Electrons at fillings 1/9, 1/3 and 1/2 of graphene's N = 2 Landau level, with softened Coulomb repulsion

Spin-polarized electrons on the infinite plane are confined to graphene's N = 2 Landau level, with ν particles per flux quantum. Lengths are in magnetic lengths ℓ, and energies in e²/ℓ. The Coulomb law is softened over a length 0.4. The pair potential is v(r) = 1/√(r² + 0.16), with transform v̂(k) = 2π exp(−0.4k)/k. The level's form factor is F = 1 − (3/4)x + (1/16)x², with x = k². We bound ε, the least interaction energy per particle less the uniform mean field, in this projected model.

Bounds are rounded outwards: lower ones and their terms down, and upper ones (the trial states' energies) up. Gaps and percentages come from the printed numbers.

The guiding centres Rⱼ have a structure factor s = ⟨|Σⱼ exp(ik·Rⱼ)|²⟩/N ≥ 0, averaged over angles and without the mean density's peak. Write x = k² and [f] = ∫s f exp(−x/2) dx. A particle has on average aₘ = 2ν − 2(−1)ᵐ + [Lₘ] ≥ 0 partners of relative angular momentum m, with Laguerre's Lₘ(x). The statistics make aₘ = 0 for even m. With U = (1 − (3/4)x + (1/16)x²)² v̂/(4π), ε = ε₀ + [U]/2, where ε₀ = −½∫U exp(−x/2) dx = −0.27984, rounded down. Since s ≥ 0, any W ≤ U has [W] ≤ [U]. A certificate is a W whose moment the constraints bound from below. Interval arithmetic proves each inequality for all x > 0.

Those are the pair constraints. For three-fermion operators O, ⟨O†O + OO†⟩ ≥ 0 gives matrix conditions on the same unknowns. T2 is for a pair with odd m and a hole with angular momentum j about it, up to some m + j. Its diagonal is aₘ/4 + [ψ] ≥ 1, where ψ = 2(i!/(i + l)!) xˡ Lᵢ⁽ˡ⁾(x)² exp(−x/2), i = min(m, j) and l = |m − j|. T1 is for three particles, up to some total angular momentum, and starts with 3a₁ + a₃ ≥ 16 − 16/(3ν).

ν = 1/9.
W = 0.1471L₀ + 0.0858L₁ + 0.0793L₂ + 0.0609L₃ + 0.0371L₄ + 0.0191L₅ + 0.0081L₆ + 0.003L₇ = 0.4404 − 0.7406x + 0.8601x²/2 − 0.6673x³/6 + 0.3591x⁴/24 − 0.1307x⁵/120 + 0.0291x⁶/720 − 0.003x⁷/5040 ≤ U

x | 0.5 | 1 | 2 | 3.9 | 7 | 9.5 | 15
U | 0.2187 | 0.0327 | 0.0126 | 0.1091 | 0.0925 | 0.0111 | 0.3986
W | 0.1646 | 0.0325 | −0.0033 | 0.1087 | 0.0654 | 0.0084 | −0.2039

So [W] = 0.2056 − 0.8808ν + 0.0858a₁ + 0.0609a₃ + 0.0191a₅ + 0.003a₇, and ε ≥ −0.27984 + 0.05386 = −0.22598.

ν = 1/3.
W = 0.0283L₀ + 0.0176L₂ + 0.017L₃ + 0.0087L₄ + 0.0021L₅ = 0.0737 − 0.1315x + 0.1418x²/2 − 0.0728x³/6 + 0.0192x⁴/24 − 0.0021x⁵/120 ≤ U

x | 0.5 | 1 | 1.7 | 4 | 6.8 | 10 | 15.7
U | 0.2187 | 0.0327 | 0.0020 | 0.1123 | 0.0989 | 0.0028 | 0.5546
W | 0.0242 | 0.0017 | 0.0019 | 0.0924 | 0.0989 | −0.0346 | 0.4434

So [W] = 0.071 − 0.1474ν + 0.017a₃ + 0.0021a₅, and ε ≥ −0.27984 + 0.01093 = −0.26891.

ν = 1/2. Use T2 for m = 1 and j = 1, with ψ = 2(1 − x)² exp(−x/2). The optimum with pair constraints alone violates it, with a₁/4 + [ψ] = 0.849.
W = 0.0319L₀ + 0.043625L₁ + 0.0214L₂ + 0.0092L₃ + 0.0033L₄ − 0.0005L₆ + 0.0641ψ = 0.108925 − 0.124225x + 0.0613x²/2 − 0.0124x³/6 − 0.0042x⁴/24 + 0.003x⁵/120 − 0.0005x⁶/720 + 0.0641ψ ≤ U

x | 0.5 | 1 | 1.7 | 4 | 7.6 | 10 | 15
U | 0.2187 | 0.0327 | 0.0020 | 0.1123 | 0.0715 | 0.0028 | 0.3986
W | 0.0792 | 0.0131 | 0.0019 | 0.1043 | 0.0691 | −0.0095 | 0.3955

So [W] ≥ 0.01079 + 0.0641(a₁/4 + [ψ] − 1) + 0.0092(3a₁ + a₃ − 16/3), and ε ≥ −0.27984 + 0.00539 = −0.27445.

Upper bounds come from Hartree–Fock states. Uniform occupation gives νε₀, and each density wave adds its direct energy less its exchange.

State | ν = 1/9 | ν = 1/3 | ν = 1/2
uniform occupation | −0.0310 | −0.0932 | −0.1399
stripes | −0.1747 (period 6.8) | −0.2302 (period 5.6) | −0.2465 (period 5.6)
triangular Wigner crystal | −0.2103 | −0.2321 | −0.2358
triangular crystal of 2-particle bubbles | −0.1335 | −0.2426 | −0.2466
triangular crystal of 3-particle bubbles | – | −0.2232 | −0.2474
triangular crystal of 4-particle bubbles | – | −0.1932 | −0.2410

Optimized lower bounds follow, first from the pair constraints up to a given m, and last with one group of them left out.

Constraints | ν = 1/9 | ν = 1/3 | ν = 1/2 | Time
s ≥ 0 alone | −0.2799 | −0.2799 | −0.2799 | –
m ≤ 1 | −0.2799 | −0.2799 | −0.2799 | 0.04 s
m ≤ 3 | −0.2683 | −0.2763 | −0.2795 | 0.06 s
m ≤ 5 | −0.2379 | −0.2686 | −0.2786 | 0.1 s
m ≤ 7 | −0.2255 | −0.2686 | −0.2775 | 0.09 s
m ≤ 11 | −0.2183 | −0.2684 | −0.2775 | 0.1 s
m ≤ 15 | −0.2174 | −0.2683 | −0.2774 | 0.2 s
m ≤ 19 | −0.2174 | −0.2682 | −0.2774 | 0.1 s
pairs and T1 to 15 | −0.2174 | −0.2682 | −0.2698 | 0.3 s
pairs and T2 to 4 | −0.2174 | −0.2682 | −0.2743 | 0.2 s
pairs and T2 to 10 | −0.2174 | −0.2646 | −0.2687 | 0.4 s
pairs and T1 to 15 and T2 to 16 | −0.2173 | −0.2616 | −0.2667 | 1.2 s
m ≤ 19 without the statistics' zeros | −0.2174 | −0.2685 | −0.2782 | –
m ≤ 19 without aₘ ≥ 0 | −0.2793 | −0.2795 | −0.2796 | –

With gaps relative to the best trial state's gain over uniform occupation:
At ν = 1/9, −0.2173 ≤ ε ≤ −0.2103 (3.9%); T1 and T2 close 1.4% of the gap that pairs leave.
At ν = 1/3, −0.2616 ≤ ε ≤ −0.2426 (13%); T1 and T2 close 26% of the gap that pairs leave.
At ν = 1/2, −0.2667 ≤ ε ≤ −0.2474 (18%); T1 and T2 close 36% of the gap that pairs leave.

The first amplitudes at the relaxations' optima are uncertified, and 0 means under 0.0005.

m | 1 | 3 | 5 | 7
pseudopotential Vₘ | 0.380 | 0.314 | 0.240 | 0.198
ν = 1/9: aₘ with pair constraints | 0 | 0 | 0 | 0
with T1 and T2 | 0 | 0 | 0 | 0
in the best trial state | 0 | 0.0007 | 0.01 | 0.06
ν = 1/3: aₘ with pair constraints | 0.85 | 0 | 0 | 5.66
with T1 and T2 | 0.91 | 0 | 1.44 | 1.59
in the best trial state | 1.04 | 0.38 | 1.08 | 1.63
ν = 1/2: aₘ with pair constraints | 1.88 | 0 | 2.76 | 3.90
with T1 and T2 | 1.66 | 0.87 | 2.54 | 1.84
in the best trial state | 1.71 | 1.52 | 1.71 | 2.18